Contact forces on a line: energy bounds for AAAABC with masses 1 : 1 : 4

Particles on a continuous line, at zero total momentum, have H = Σpᵢ²/2mᵢ − Σgᵢⱼ δ(xᵢ − xⱼ), with ħ = 1, masses m_A = 1, m_B = 1 and m_C = 4, and couplings g_AA = 3, g_AB = 2, g_AC = 0 and g_BC = 3. Like particles are bosons. Bound the bottom E of the spectrum of AAAABC, and test its stability.

Bounds given as decimals are rounded outwards (lower ones down, upper ones up), and decimal values of ε down. Percentages come from the printed numbers.

Pairs. If the kinetic energy is shared out as Σaᵢⱼpᵢⱼ², with pᵢⱼ conjugate to xᵢ − xⱼ, each attractive pair contributes at least −g²/4a. With μ the reduced mass, the naive a = 1/(10μ) drops the pairs' overall motion, and Hall and Post's a = (mᵢ + mⱼ)/(2μΣm) does not. Their optimized version also mixes spectators' momenta into each pᵢⱼ (particles are numbered alphabetically). Percentages are gaps to the best upper bound, relative to its size.
The attractive pairs AA, AB and BC get a = (1/5, 1/5, 1/8) and E ≥ 6 × (−45/4) + 4 × (−5) − 18 = −211/2 (168%), or a = (2/9, 2/9, 25/72) and E ≥ 6 × (−81/8) + 4 × (−9/2) − 162/25 ≥ −85.23 (117%). With p₁₂ = (p₁ − p₂)/2, p₁₅ = (p₁ − p₅)/2 + (3/52)(p₂ + p₃ + p₄) − (3/26)p₆ and p₅₆ = (p₅ − p₆)/2 + (1/12)(p₁ + p₂ + p₃ + p₄), the shares can be a = (0.4399, 0.3067, 0.4432), rounded down, and E ≥ −48.81 (24%).

Orderings. Cut space into the orderings of the particles, and split each contact's g into shares y and y′ for the two orderings that meet there. In one ordering, give the particles numbers u that step up by y from left to right. Completing the squares |∂ᵢΨ + 2mᵢuᵢΨ|², with Σmu shifted to 0, absorbs those shares and leaves the energy ε = −2[Σmu² − (Σmu)²/Σm], so E ≥ min ε. One choice is y = g/2. Another is Barta's, 2mᵢuᵢ = −∂ᵢ ln ψ for ψ = exp(−Σκᵢⱼ|xᵢ − xⱼ|) with κ = μg, and then ε is ψ's local energy. Mirror images are counted together.
Here κ = 3/2 (AA), 1 (AB), 0 (AC) and 12/5 (BC).
ordering | ε for y = g/2 | 2mu from ψ | its ε
AAAABC | −1027/9 | −11/2, −5/2, 1/2, 7/2, 8/5, 12/5 | −53/2
AAAACB | −55 | −11/2, −5/2, 1/2, 7/2, −12/5, 32/5 | −457/10
AAABAC | −496/9 | −11/2, −5/2, 1/2, −2/5, 11/2, 12/5 | −343/10
AAABCA | −69 | −11/2, −5/2, 1/2, −2/5, 12/5, 11/2 | −343/10
AAACAB | −196/9 | −11/2, −5/2, 1/2, −12/5, 7/2, 32/5 | −457/10
AAACBA | −355/9 | −11/2, −5/2, 1/2, −12/5, 22/5, 11/2 | −439/10
AABAAC | −511/9 | −11/2, −5/2, −12/5, 5/2, 11/2, 12/5 | −401/10
AABACA | −226/9 | −11/2, −5/2, −12/5, 5/2, 12/5, 11/2 | −401/10
AABCAA | −397/9 | −11/2, −5/2, −12/5, 12/5, 5/2, 11/2 | −401/10
AACAAB | −181/9 | −11/2, −5/2, −12/5, 1/2, 7/2, 32/5 | −457/10
AACABA | −14 | −11/2, −5/2, −12/5, 1/2, 22/5, 11/2 | −439/10
ABAAAC | −64 | −11/2, −22/5, −1/2, 5/2, 11/2, 12/5 | −439/10
ABAACA | −29 | −11/2, −22/5, −1/2, 5/2, 12/5, 11/2 | −439/10
ACAAAB | −346/9 | −11/2, −12/5, −5/2, 1/2, 7/2, 32/5 | −457/10
BAAAAC | −691/9 | −32/5, −7/2, −1/2, 5/2, 11/2, 12/5 | −457/10
Halving is limited by AAAABC, where u = (0, 3/2, 3, 9/2, 11/2, 7) and E ≥ −2[1031/4 − (85/2)²/9] = −1027/9 (190%). Barta's choice is limited by AAAACB, and gives E ≥ −457/10 (16%).

Best shares. Maximizing min ε, with y + y′ ≥ g at each contact, is a convex problem, whose solution is rounded here. The last column compares its multipliers with the orderings' probabilities in the best one-term trial state, each rounded so that they add up to 1.
ordering | y | ε | probability
AAAABC | 1.5, 1.5, 1.5, −0.45, 0.21 | −39.79 | 0.086 / 0.137
AAAACB | 1.5, 1.5, 1.5, −1.75, 2.79 | −39.93 | 0.117 / 0.099
AAABAC | 1.5, 1.5, 0.24, 2.45, −2.09 | −39.82 | 0.081 / 0.091
AAABCA | 1.5, 1.5, −0.27, 0.86, 2.09 | −39.78 | 0.063 / 0.067
AAACAB | 1.5, 1.5, −0.44, 1.75, 1.29 | −39.78 | 0.062 / 0.059
AAACBA | 1.5, 1.5, −0.47, 2.14, 0.71 | −39.97 | 0.067 / 0.061
AABAAC | 1.5, 0.74, 1.76, 1.5, −2.04 | −39.85 | 0.073 / 0.071
AABACA | 1.5, 0.37, 2.27, −0.79, 2.04 | −39.95 | 0.053 / 0.052
AABCAA | 1.5, 0.18, 1.5, 0.79, 1.5 | −39.72 | 0.058 / 0.053
AACAAB | 1.5, 0.87, 0.44, 1.5, 1.25 | −39.81 | 0.048 / 0.047
AACABA | 1.5, 0.81, 0.47, 1.82, 0.75 | −39.81 | 0.051 / 0.047
ABAAAC | 1.18, 1.26, 1.5, 1.5, −2.09 | −39.83 | 0.071 / 0.063
ABAACA | 0.88, 1.63, 1.5, −0.81, 2.09 | −39.82 | 0.048 / 0.046
ACAAAB | 2.16, −0.87, 1.5, 1.5, 1.12 | −39.87 | 0.047 / 0.045
BAAAAC | 0.82, 1.5, 1.5, 1.5, −2.16 | −39.79 | 0.075 / 0.062
So E ≥ −39.97, and with six decimals in y, E ≥ −39.84 (1.2%, 0.1 s).

Upper bounds. The state exp(−Σ c × gap between neighbours) is continuous if each rate c depends only on the two groups that the gap separates, and an ordering then has weight Π1/c, as does its mirror image.
Barta's ψ has c = 11/2 (A|AAABC), 32/5 (B|AAAAC), 12/5 (C|AAAAB), 8 (AA|AABC), 99/10 (AB|AAAC), 79/10 (AC|AAAB), 4 (BC|AAAA), 15/2 (AAA|ABC) and 52/5 (AAB|AAC), and the weighted mean of its ε gives E ≤ −2647/70. Rates (5.7, 5.8, 4.2, 8.6, 9.7, 8.8, 5.8, 8.6, 11) give −39.07, and a sum of six such terms gives −39.36 (9.6 s).

Result. The same method bounds the fragments, whose energies are the break-up thresholds. For the whole cluster, −39.84 ≤ E ≤ −39.36. The thresholds obey E(AAAAB) ≥ −34.28, E(AAAA) + E(BC) ≥ −26.10, E(AAAAC) ≥ −22.51 and E(AAABC) ≥ −20.96, and the rest are no lower than the last, so AAAABC is stable by at least 5.0.